Weighted clusters for the spin-1 bilinear-biquadratic model on the star lattice with centred dodecagons, J = (1, 1, 1), b = 0.5

Spins 1 sit on the infinite star lattice with centred dodecagons. Its 2D cell has seven sites (A, B1 to B6), and B5(1,−1) is B5 shifted by (1,−1) cells. Each cell's 21 bonds form three symmetry classes:
class 1, J₁ = 1: B1–B2, B1–B3, B2–B3, B4–B5, B4–B6, B5–B6 (making triangles)
class 2, J₂ = 1: B1–B5(1,−1), B2–B4, B3–B6(1,0) (making dimers)
class 3, J₃ = 1: A–B1(0,1), A–B1(−1,1), A–B2, A–B2(0,1), A–B3, A–B3(−1,1), A–B4, A–B4(0,1), A–B5, A–B5(1,0), A–B6(1,0), A–B6(0,1) (spokes, making a connected net)
H = Σ J [Sᵢ·Sⱼ + b (Sᵢ·Sⱼ)²] counts each bond once, with b = 0.5 and ħ = 1. Bound the ground-state energy per site, e.

Bounds are rounded outwards (lower ones down, upper ones up). Gaps and percentages come from the printed numbers.

Let c₁, c₂, c₃ be the means of ⟨S·S⟩ over each class and q₁, q₂, q₃ those of ⟨(S·S)²⟩ over each class. Then e = (6/7)c₁ + (3/7)c₂ + (12/7)c₃ + (3/7)q₁ + (3/14)q₂ + (6/7)q₃. One bond has S·S = −2, −1, 1 at total spin 0, 1, 2, with levels 0, −0.5, 1.5. Term by term, e ≥ −3 × 0.5 = −1.5000.

Any state bounds e from above. These repeat a unit along the given cell vectors, perhaps with commuting or disjoint gates on top, so that interval arithmetic can evaluate them on the infinite lattice.
optimized unit | repeated by | e ≤
28 unentangled spins | (2,−4) (1,0) | 1.0071
one 10-site and two 9-site clusters | (2,−4) (1,0) | 0.7186
two 10-site and one 1-site cluster joined by six 3-site gates | (1,0) (1,−3) | 0.6634

For Anderson's cluster bound, spread one cell's total couplings, 6 for c₁, 3 for c₂, 12 for c₃, 3 for q₁, 1.5 for q₂ and 6 for q₃, over the matching terms in a cluster, to make an operator W. Averaged over its symmetry copies, ⟨W⟩ = 7e in the ground state, so e ≥ λ/7 for its lowest eigenvalue λ. The weights can be tuned, and other terms added with weights that cancel over equivalent places, since neither changes that average. These are five of 30 clusters tried with tuned weights, each the best trade-off of bound and simplicity in its size range, except IV, picked as a weaker contrast:
I, a class-2 bond with three of its six neighbours: B1, B5(1,−1), A(0,−1), B2, B3
II, B1 with its five neighbours: B1, B5(1,−1), B2, B3, A(0,−1), A(1,−1)
III, a class-2 bond with its six neighbours: B1, B5(1,−1), A(0,−1), A(1,−1), B2, B3, B4(1,−1), B6(1,−1)
IV, B1 with its five neighbours and two further sites: B1, B5(1,−1), B2, B3, A(0,−1), A(1,−1), B2(0,−1), B3(1,−1)
V, a triangle with seven of its 13 neighbours: B1, B2, A(0,−1), B3, B4, B5(1,−1), A, A(1,−1), B6, B6(1,−1)

The table has certified lower bounds on e, with the number of free weights in brackets. The gap is from a row's best bound to the best trial state's energy, relative to 1.3366, that state's depth below the infinite-temperature energy 2.
cluster | sites | bonds by class | equal weights | tuned weights | added pair terms | added four-site terms | gap | seconds
I | 5 | 3+1+3 | −0.3988 | −0.2541 (8) | −0.0999 (10) | −0.0982 (12) | 57% | 0.2
II | 6 | 3+1+6 | −0.1096 | 0.1248 (6) | none free | 0.1251 (7) | 40% | 0.2
III | 8 | 6+1+8 | 0.0458 | 0.1720 (4) | none free | 0.1727 (5) | 37% | 0.8
IV | 8 | 3+1+8 | −0.0999 | 0.1302 (8) | none free | 0.1303 (9) | 40% | 1
V | 10 | 5+2+12 | 0.0381 | 0.2180 (14) | 0.2528 (24) | not run | 31% | 34
On V, tuned weights close 29% of the gap from 0.0381 and added pair terms 5.6%.

Number the sites of III from 1 to 8. Each row's terms share its weight evenly.
for | terms | equal weight | mean in a ground state of that W | tuned weight
c₁ | 1–5, 1–6, 2–7, 2–8 | 4 | 0.108 | 4.77
c₁ | 5–6, 7–8 | 2 | −1.018 | 1.23
c₂ | 1–2 | 3 | −0.989 | 3
c₃ | 1–3, 1–4, 2–3, 2–4 | 6 | −0.627 | 8.1
c₃ | 3–5, 3–8, 4–6, 4–7 | 6 | −0.793 | 3.9
q₁ | 1–5, 1–6, 2–7, 2–8 | 2 | 1.308 | 2.43
q₁ | 5–6, 7–8 | 1 | 1.166 | 0.57
q₂ | 1–2 | 1.5 | 1.010 | 1.5
q₃ | 1–3, 1–4, 2–3, 2–4 | 3 | 1.277 | 3.89
q₃ | 3–5, 3–8, 4–6, 4–7 | 3 | 1.429 | 2.11
Equal weights let c₁ be −1.018 on 5–6 but 0.108 on the equivalent 1–5. Tuning gives these two terms the weights 0.62 and 1.2, and both means become −0.553 in a mixture of the tuned W's lowest states. For total Sᶻ = 0, 1, 2, 3, 4, W's lowest levels are 1.2041, 1.2041, 1.8039, 2.7805, 4.1458, and no other sector goes below the least of them. With these rounded weights, interval Cholesky factorization proves W ≥ 1.2040, so e ≥ 0.1720.

The best lower bound is the table's entry for V with added pair terms, whose certificate isn't printed. So 0.2528 ≤ e ≤ 0.6634, which is 0.3437 to 0.7543 below the unentangled state's 1.0071.
uncertified mean | optimum of cluster V | best trial state | difference × coefficient in e
c₁ | −0.5726 | −0.7537 | −0.1552
c₂ | −0.6722 | −0.4009 | 0.1163
c₃ | −0.5226 | −0.3099 | 0.3646
q₁ | 1.2763 | 1.2550 | −0.0091
q₂ | 1.2669 | 1.3807 | 0.0244
q₃ | 1.2940 | 1.3752 | 0.0696
The last column adds up to 0.4106, which is cluster V's gap.

Retuning cluster III, without added terms, at other values of b gives these bounds, beside some of its uncertified means:
b | e ≥ | q₁ | q₂ | q₃
−0.1 | −2.4510 | 1.77 | 1.87 | 1.78
0.1 | −1.4859 | 1.50 | 1.31 | 1.56
0.3 | −0.6141 | 1.41 | 1.29 | 1.39
0.7 | 0.9125 | 1.21 | 1.20 | 1.21
0.9 | 1.6279 | 1.18 | 1.16 | 1.18
1.3 | 3.0146 | 1.14 | 1.11 | 1.14
Used as a trial state at another b, the original ground state has energy e + ((6/7)q₁ + (3/7)q₂ + (12/7)q₃)(b − 0.5), which can't be below that row's bound. Since e ≤ 0.6634, b = −0.1 gives (6/7)q₁ + (3/7)q₂ + (12/7)q₃ ≤ (−2.4510 − 0.6634)/(−0.6) ≤ 5.191.